Delsarte–Yudin bounds for 80 particles on the sphere S³ with the Gaussian core exp(−4r²)

N = 80 classical particles lie on the unit sphere in ℝ⁴, and r is the chord between two. The energy E sums exp(−4r²) over all 3160 pairs, and E₀ is its minimum.

Bounds are rounded outwards (lower ones down, upper ones up). Gaps come from the printed bounds, and shares of the gap are rounded so that they add up.

With t = x·y = 1 − r²/2, a pair has f(t) = exp(8t − 8). The zonal polynomials of S³ are P₁ = t, P₂ = (4t² − 1)/3, P₃ = 2t³ − t, P₄ = (16t⁴ − 12t² + 1)/5, P₅ = (16t⁵ − 16t³ + 3t)/3, P₆ = (64t⁶ − 80t⁴ + 24t² − 1)/7, … By the addition theorem, each structure factor S_k = 1 + (1/40) Σ_pairs P_k(t) is a sum of squares. For h = Σ c_k P_k,
E = 3200 c₀ − 40 h(1) + Σ_pairs (f − h) + 40 Σ_(k≥1) c_k S_k,
so E₀ ≥ 3200 c₀ − 40 h(1) if h ≤ f and c₁, c₂, … ≥ 0.

Where should h touch f? The uniform moments are ⟨t^j⟩ = 0, 1/4, 0, 1/8, 0, 5/64, 0, 7/128, 0, … If S₁ to S_m vanished, a particle's 79 partners would have Σ t^j = 80⟨t^j⟩ − 1 = −1, 19, −1, 9, −1, 21/4, −1, 27/8, −1, … up to j = m. Rule m, the Gauss or Radau quadrature for these sums, puts w partners at each root t of a polynomial. As f's derivatives are nonnegative, its Hermite interpolant there is an h ≤ f. Each has c_k ≥ 0, and proves E₀ ≥ 40 Σ w f. The last column is the rule's own 1 + Σ w P_(m+1)(t), which no real configuration can make negative. All entries are calculated from the unrounded t and w.
m | polynomial | t (w) | f(t) | lower bound | S_(m+1)
1 | 79t + 1 | −0.013 (79) | 0.0003032 | 0.9 | −25
2 | (t + 1)(13t − 3) | −1 (15.63), 3/13 (63.38) | 1.125×10⁻⁷, 0.002125 | 5.3 | −28
3 | 25t² + t − 6 | −0.510 (38.91), 0.470 (40.09) | 5.658×10⁻⁶, 0.01444 | 23.1 | −14
4 | (t + 1)(18t² − 5t − 3) | −1 (5.5), −0.292 (43.37), 0.570 (30.13) | 1.125×10⁻⁷, 3.236×10⁻⁵, 0.03209 | 38.7 | −15
5 | 66t³ + 6t² − 31t − 1 | −0.717 (19.08), −0.032 (38.76), 0.658 (21.16) | 1.085×10⁻⁶, 0.0002594, 0.06481 | 55.2 | −8.7
6 | (t + 1)(24t³ − 6t² − 9t + 1) | −1 (2.5), −0.557 (25.16), 0.107 (34.43), 0.700 (16.91) | 1.125×10⁻⁷, 3.888×10⁻⁶, 0.0007881, 0.09104 | 62.66 | −8.3
7 | 40t⁴ + 8t³ − 27t² − 3t + 2 | −0.821 (10.1), −0.350 (26.91), 0.237 (28.41), 0.733 (13.58) | 4.724×10⁻⁷, 2.040×10⁻⁵, 0.002241, 0.1184 | 66.86 | −4.4
8 | (t + 1)(80t⁴ − 8t³ − 48t² + 3t + 3) | −1 (1.25), −0.712 (14.28), −0.235 (26.34), 0.301 (24.92), 0.746 (12.21) | 1.125×10⁻⁷, 1.123×10⁻⁶, 5.135×10⁻⁵, 0.003716, 0.1315 | 67.959 | −2.4
9 | 400t⁵ + 240t⁴ − 304t³ − 144t² + 39t + 9 | −0.901 (4.38), −0.609 (15.31), −0.167 (24.47), 0.327 (23.08), 0.750 (11.76) | 2.488×10⁻⁷, 2.572×10⁻⁶, 8.793×10⁻⁵, 0.004576, 0.1358 | 68.174 | 3.2
At m = 10, the rule has a root outside (−1, 1). Rule 9 has S₁₁ = 7.7, S₁₂ = −2.0, S₁₃ = −3.2, S₁₄ = 2.2, S₁₅ = 0.44.

For an explicit h of degree 5, round the nodes to −0.7, −0.7, 0, 0, 0.7, 0.7 (doubled where h is tangent). Calculated unrounded and shown to 4 decimals (or to one digit where that would give 0), f's divided differences are
order 0: 1×10⁻⁶, 1×10⁻⁶, 0.0003, 0.0003, 0.0907, 0.0907
order 1: 1×10⁻⁵, 0.0005, 0.0027, 0.1291, 0.7257
order 2: 0.0007, 0.0032, 0.1806, 0.8523
order 3: 0.0035, 0.1268, 0.9596
order 4: 0.088, 0.5949
order 5: 0.362
h = 1×10⁻⁶ + (1×10⁻⁵)(t + 0.7) + 0.0007(t + 0.7)² + 0.0035(t + 0.7)²t + 0.088(t + 0.7)²t² + 0.362(t + 0.7)²t²(t − 0.7)
= 0.0003 + 0.0027t − 0.0754t² − 0.0506t³ + 0.3414t⁴ + 0.362t⁵
= 0.0242 + 0.0905 P₁ + 0.1355 P₂ + 0.1557 P₃ + 0.1067 P₄ + 0.0679 P₅.
Here f − h = (t + 0.7)²t²(t − 0.7)² f⁽⁶⁾(ξ)/720 ≥ 0, h(1) = 0.58 and E₀ ≥ 54.

Rule 9 violates S₁₂ ≥ 0. Linear programs go further, with h ≤ f proved in interval arithmetic.
degree | k > 9 held at S_k ≈ 0 | nearest shells t (w) with w ≥ 0.01, uncertified | lower bound | next S_k ≤ −0.002 (k ≤ 28) | seconds
12 | 12 | −0.159 (23.98), 0.329 (22.89), 0.751 (11.73) | 68.182 | S₁₃ = −4.8 | 0.08
13 | 12, 13 | −0.081 (17.56), 0.34 (21.65), 0.752 (11.61) | 68.212 | S₁₄ = −3.0 | 0.1
14 | 12, 13, 14 | 0.024 (12.15), 0.354 (19.88), 0.752 (11.49) | 68.231 | S₁₅ = −2.7 | 0.08
15 | 12, 13, 14, 15 | 0.124 (11.17), 0.372 (17.15), 0.753 (11.39) | 68.245 | S₁₆ = −0.84 | 0.1
28 | 12, 13, 14, 15, 16, 19, 20, 23, 24, 25 | 0.154 (11.31), 0.379 (16.03), 0.753 (11.36) | 68.248 | – | 0.2

The best of 1000 numerical descents has, numerically, 2 kinds of site (64 + 16), with t from −1 to 0.777. Its verified energy gives 68.248 ≤ E₀ ≤ 68.395. Random positions average 105.97, so the correlation energy (the amount that the upper bound saves) is 37.58. Relative to the correlation energy, the gap is 180% at degree 1, 168% at 2, 121% at 3, 79% at 4, 35% at 5, 15% at 6, 4.1% at 7, 1.2% at 8, 0.59% at 9, 0.57% at 12, 0.49% at 13, 0.44% at 14, 0.40% at 15 and 0.39% at 28.

Of the remaining gap of 0.147, Σ (f − h) supplies 43.5% (all shares are uncertified, and from unrounded values). Here the trial's pairs are assigned to the relaxed optimum's nearest shell in t, for the first 7 of 10:
r | partners, relaxed | partners, trial | share of gap
0.702 | 11.4 | 11.6 | 36.8%
1.115 | 16.0 | 18.4 | 6.5%
1.301 | 11.3 | 11.6 | 0.2%
1.549 | 18.7 | 6.4 | under 0.1%
1.649 | 3.05 | 15.2 | under 0.1%
1.741 | 6.54 | 3.2 | under 0.1%
1.853 | 8.87 | 11.6 | under 0.1%
The S_k supply 56.5%, with 9.3% from those that the next table leaves out. Forbidding P_k at degree 28 adds the last column to the relative gap. A 0 means zero within the solvers' tolerance.
k | c_k | relaxed S_k | trial S_k | share of gap | loss
1 | 0.107 | 0 | 0 | 0% | 182%
2 | 0.172 | 0 | 0 | 0% | 173%
7 | 0.0328 | 0 | 0 | 0% | 13%
8 | 0.0120 | 0 | 0.067 | 22.1% | 2.6%
9 | 0.00273 | 0 | 0 | 0% | 0.33%
10 | 0 | 5.0 | 6.5 | 0% | 0
11 | 0 | 3.2 | 0 | 0% | 0
12 | 0.000545 | 0 | 1.2 | 18.6% | 0.081%
14 | 0.000616 | 0 | 0.38 | 6.5% | 0.091%

No slack term can exceed the gap, so a ground state has S₁ ≤ 0.147/(40c₁) ≤ 0.035, or |Σx| ≤ 1.7.